The vertical singlet–triplet gap of 2-fluoroaniline, by partitioning

2-Fluoroaniline, C₆H₆FN, is the planar ring C(NH₂)–C(F)–CH–CH–CH–CH, numbered 1 to 6 in that order, with N7 on C1 and F8 on C2. The ring atoms lie on a circle in the yz plane, with z pointing from its centre to C1 and numbers increasing from +z towards +y, and outside bonds are radial (120° angles within substituents). It has C1–C2 = 1.40, C2–C3 = 1.39, C3–C4 = 1.40, C4–C5 = 1.40, C5–C6 = 1.40, C6–C1 = 1.41, C1–N7 = 1.38, C2–F8 = 1.35, N–H = 1.01 and C–H = 1.09 Å. Ĥ is the Coulomb Hamiltonian of 10 π electrons (48 more are frozen) in 8 orbitals: π₁² π₂² π₃² π₄² π₅² of Hartree–Fock (RHF) in cc-pVDZ, and the 3 virtual π combinations closest to the STO-3G space. Its rounded integrals define a finite-basis problem, not the continuum one. Energies are in mEh, with totals counted from E(RHF) = −384.608 Eh. The Fock levels are π₁ −688 (84% on F8), π₂ −531, π₃ −447 (40% on N7), π₄ −337 (28% on C6), π₅ −287 (27% on C4), π₆ 234 (29% on C3), π₇ 252 (34% on C1) and π₈ 464. Percentages are uncertified weights of orbitals on atoms and, below, of vectors in excitations i → a of the RHF determinant (only the largest are listed). The active orbitals are then relaxed to minimize the mean energy of the two states below (CASSCF), and keep their names.

Bound G = E(triplet) − E(singlet) between the lowest states of each spin in these orbitals (labels in Cs), from growing sets of perturbatively selected configurations. Bounds are rounded outwards. Widths are taken from the printed bounds; other table entries, intermediate steps and diagnostics use unrounded values.

As an exception, the bounds on G come from the printed bounds on the two energies. The Ritz bound U is rounded up.

Each set starts from the heaviest configuration in its spin's lowest state, as found by an untimed diagonalization. The kept configurations give a Ritz bound U, with residual r. Replacing Ĥ's block among the others by anything smaller gives a lower bound, as a small Schur complement. Two choices are a flat floor q, and a scaled diagonal U + κ(D − U), with D each configuration's mean energy. The best q and κ are found from that whole block, and proved by Cholesky factorizations. For small r, the scaled bound is usually about U − e₂/κ, where e₂ = Σr²/(D − U) is the second-order correction.

The singlet (1176 ¹A′ states) starts from RHF's occupations. Its largest second-order terms are 14.4 (π₄ π₅ → π₆ π₇), 10.7 (π₄² → π₆²) and 7.92 (π₅² → π₇²). With a residual norm of 223.33 and q = 109, the flat bound is 55.60 − √(53.40² + 223.33²) ≈ −174.1.
kept | ms | U | ‖r‖ | q | flat bound | e₂ | κ | scaled bound | state that limits κ
1 | 390 | 2.2 | 223 | 109 | −174.1 | 67.5 | 0.23 | −149.0 | 38% π₅ → π₆
6 | 390 | −29.5 | 188 | 110 | −173.8 | 34.4 | 0.28 | −128.4 | 35% π₅ → π₆
23 | 360 | −54.5 | 131 | 113 | −143.3 | 13.7 | 0.32 | −98.1 | 34% π₅ → π₆
81 | 360 | −66.4 | 71.3 | 123 | −102.3 | 3.19 | 0.35 | −76.9 | 33% π₅ → π₆
221 | 390 | −69.7 | 33.3 | 366 | −73.0 | 0.612 | 0.60 | −70.9 | 8.8% π₂ π₃ π₅ → π₆ π₇²
529 | 700 | −70.40 | 13.0 | 407 | −70.82 | 0.0730 | 0.67 | −70.52 | 6.4% π₂² π₃ → π₆ π₇ π₈
With 221 kept, the scaled bound is 0.41 under the uncertified −70.486, and the flat one 2.5. Plain U − e₂ is no bound: with 1 kept it gives −65.3, above that −70.486.

The triplet (1512 ³A′ states) starts from π₅ → π₇. Left outside is a state that is 80% π₄ → π₆, too low for a useful κ. With a residual norm of 225.87 and q = 96, the flat bound is 135.66 − √(39.66² + 225.87²) ≈ −93.7.
kept | ms | U | ‖r‖ | q | flat bound | e₂ | κ | scaled bound | state that limits κ
1 | 390 | 175.4 | 226 | 96 | −93.7 | – | – | – | 80% π₄ → π₆
8 | 820 | 141.1 | 214 | 169 | −61.9 | 62.5 | 0.11 | −36.4 | 43% π₄ → π₇
34 | 770 | 100.6 | 154 | 170 | −42.7 | 24.2 | 0.21 | 8.6 | 25% π₃ → π₆
97 | 870 | 80.5 | 104 | 178 | −15.8 | 8.58 | 0.31 | 48.2 | 58% π₄ → π₇
274 | 850 | 72.4 | 52.9 | 214 | 12.4 | 1.79 | 0.45 | 66.9 | 17% π₅² → π₆ π₇
681 | 2100 | 70.32 | 18.3 | 438 | 69.04 | 0.172 | 0.66 | 70.01 | 7.2% π₁ π₂ π₄ π₅ → π₆² π₇²
With 274 kept, the scaled bound is 3.2 under the uncertified 70.108, and the flat one 58. Plain U − e₂ is no bound: with 8 kept it gives 78.6, above that 70.108. Ignoring the signs outside the kept 274, as Gershgorin's discs do, would cut κ from 0.45 to −0.78.

Row by row, with the better lower bound, G lies in [−95.9, 324.4], [−6.9, 269.5], [63.1, 198.7], [114.6, 157.4], [136.6, 143.3] and [140.41, 140.84]. The last is [3.820, 3.833] eV, with a width of 0.31% of the uncertified |G| = 140.6 mEh. In this space the singlet is lower, as row 3 is the first to show.